A sum of squares for seven Pauli strings on five qubits

Each site has a spin ½ with Pauli matrices X, Y, Z, and a string is a product of these. Enclose the lowest eigenvalue E₀ of
  (a) H = 2Z₁X₄ + 3X₂X₃ + 3X₂Z₄ − Z₃Z₅ − 2X₄X₅ − 3Z₁Z₂Z₃ − 2X₁X₃Y₄
  (b) H = −Z₁X₄ + 3X₂X₃ + 2X₂Z₄ + 3Z₃Z₅ − X₄X₅ − Z₁Z₂Z₃ + X₁X₃Y₄

Bounds are rounded outwards (lower ones down, upper ones up). Unless stated otherwise, percentages come from the rounded numbers as printed.

(a) Giving each term its own lowest eigenvalue, E₀ ≥ −16. The aim is to write the energy as a constant plus squares A†A, whose means cannot be negative. In A†A, two strings with real coefficients leave a cross term only if they commute, and a relative factor i reverses that. Take
  A₁ = 6 + 2X₂Z₄ − 4X₄X₅ − 4X₁X₃Y₄ − Z₁Z₂Z₅
    A₁² = 73 + 24X₂Z₄ − 48X₄X₅ − 48X₁X₃Y₄ − 12Z₁Z₂Z₅
  A₂ = 6 + 6X₂X₃ − 2Z₃Z₅ + Z₁Z₂Z₅
    A₂² = 77 + 72X₂X₃ − 24Z₃Z₅ + 12Z₁Z₂Z₅ − 4Z₁Z₂Z₃
  A₃ = 8X₁X₃Y₄ + 3iX₁X₂X₃X₄ − 3Y₁X₃Z₄ + 4Y₁Z₂Y₃Y₄
    A₃†A₃ = 98 + 48X₂Z₄ + 48Z₁X₄ − 64Z₁Z₂Z₃ − 24Z₂Z₃X₄
Let W = A₁² + A₂² + A₃†A₃, and compare it with the energy term by term:
operator | coefficient in W | in 24H
Z₁X₄ | 48 | 48
X₂X₃ | 72 | 72
X₂Z₄ | 24 + 48 = 72 | 72
Z₃Z₅ | −24 | −24
X₄X₅ | −48 | −48
Z₁Z₂Z₃ | −4 − 64 = −68 | −72
X₁X₃Y₄ | −48 | −48
Z₁Z₂Z₅ | −12 + 12 = 0 | 0
Z₂Z₃X₄ | −24 | 0
1 | 73 + 77 + 98 = 248 | 0
So 24H = W − 248 − 4Z₁Z₂Z₃ + 24Z₂Z₃X₄. As ⟨W⟩ ≥ 0 and no string's mean exceeds 1 in size, E₀ ≥ (−248 − 4 − 24)/24 = −23/2 = −11.5.

For an upper bound, start from the uniform mixture with X₂X₃ = Z₁X₄ = −1, Z₁Z₂Z₃ = X₄X₅ = 1. With c = cos θ and s = sin θ, U = exp(iθG/2) has U†PU = cP + i·sPG if P anticommutes with G. Apply U in turn for
  G = X₁X₃Z₄X₅, c₁ = 21/29, s₁ = −20/29
  G = Z₁X₂Y₄, c₂ = 12/13, s₂ = 5/13
Only products of the fixed strings have nonzero means in the starting state, so ⟨Z₁X₄⟩ = −c₂ = −12/13, ⟨X₂X₃⟩ = −1, ⟨X₂Z₄⟩ = −s₂ = −5/13, ⟨Z₃Z₅⟩ = 0, ⟨X₄X₅⟩ = c₁c₂ = 252/377, ⟨Z₁Z₂Z₃⟩ = c₂ = 12/13, ⟨X₁X₃Y₄⟩ = −s₁c₂ = 240/377. This gives ⟨H⟩ = 2·(−12/13) + 3·(−1) + 3·(−5/13) − 2·(252/377) − 3·(12/13) − 2·(240/377) = −330/29 ≤ −11.3793.

Hence −11.5 ≤ E₀ ≤ −11.3793, a gap of 1.1% of the trial energy's depth below the spectrum's mean (at 0). Numerically (uncertified) E₀ ≈ −11.4734, so the upper bound has 78% of the slack. Of the unrounded lower bound's slack in the ground state, in shares rounded to add up, the squares in turn hold 8%, 11%, 39%, and the leftover terms 42%.

(b) Term by term, E₀ ≥ −12. Take
  A₁ = 2 − 5Z₁X₄ + 3iZ₁X₂Y₄ + 2Z₂Z₃X₄
    A₁†A₁ = 42 − 20Z₁X₄ + 8Z₂Z₃X₄ + 30X₂Z₄ − 20Z₁Z₂Z₃
  A₂ = 6 + 3Z₃Z₅ − 3X₄X₅ + 3X₁X₃Y₄ − 2X₃Z₄
    A₂² = 67 + 36Z₃Z₅ − 36X₄X₅ + 36X₁X₃Y₄ − 24X₃Z₄
  A₃ = 10X₂ + 12X₃ + 2Z₄ − 2iY₄X₅ − 7iY₃Z₅ − 2iX₁X₃X₄
    A₃†A₃ = 305 + 240X₂X₃ + 40X₂Z₄ + 48X₃Z₄ + 168Z₃Z₅ − 8X₄X₅ + 8X₁X₃Y₄
Let W = 4A₁†A₁ + 2A₂² + A₃†A₃:
operator | in W | in 80H
Z₁X₄ | 4·(−20) = −80 | −80
X₂X₃ | 240 | 240
X₂Z₄ | 4·30 + 40 = 160 | 160
Z₃Z₅ | 2·36 + 168 = 240 | 240
X₄X₅ | 2·(−36) − 8 = −80 | −80
Z₁Z₂Z₃ | 4·(−20) = −80 | −80
X₁X₃Y₄ | 2·36 + 8 = 80 | 80
Z₂Z₃X₄ | 4·8 = 32 | 0
X₃Z₄ | 2·(−24) + 48 = 0 | 0
1 | 4·42 + 2·67 + 305 = 607 | 0
So 80H = W − 607 − 32Z₂Z₃X₄. Thus E₀ ≥ (−607 − 32)/80 = −7.9875.

For an upper bound, take these blocks side by side (unnormalized, with Z = 1 on ↑):
  2|↓↑⟩ − |↓↓⟩ on sites 1 and 4, with ⟨Z₁⟩ = −1, ⟨X₄⟩ = −4/5, ⟨Z₄⟩ = 3/5, ⟨X₁Y₄⟩ = 0, ⟨Z₁X₄⟩ = 4/5
  |↑↑↑⟩ − 2|↑↑↓⟩ + 4|↑↓↑⟩ − 2|↑↓↓⟩ − 2|↓↑↑⟩ + 4|↓↑↓⟩ − 2|↓↓↑⟩ + |↓↓↓⟩ on sites 2, 3 and 5, with ⟨X₂⟩ = ⟨X₅⟩ = ⟨X₂X₃⟩ = −4/5, ⟨X₃⟩ = 16/25, ⟨Z₂Z₃⟩ = ⟨Z₃Z₅⟩ = −3/5
A term's mean is the product of its parts' means in the blocks. This gives ⟨H⟩ = −4/5 + 3·(−4/5) + 2·(−4/5)·(3/5) + 3·(−3/5) − (−4/5)·(−4/5) − (−1)·(−3/5) = −36/5 = −7.2.

Hence −7.9875 ≤ E₀ ≤ −7.2, a gap of 11% of the trial energy's depth below the spectrum's mean (at 0). Numerically E₀ ≈ −7.9313, so the upper bound has 93% of the slack. The squares hold 19%, 22%, 59%, and the leftover terms 0%.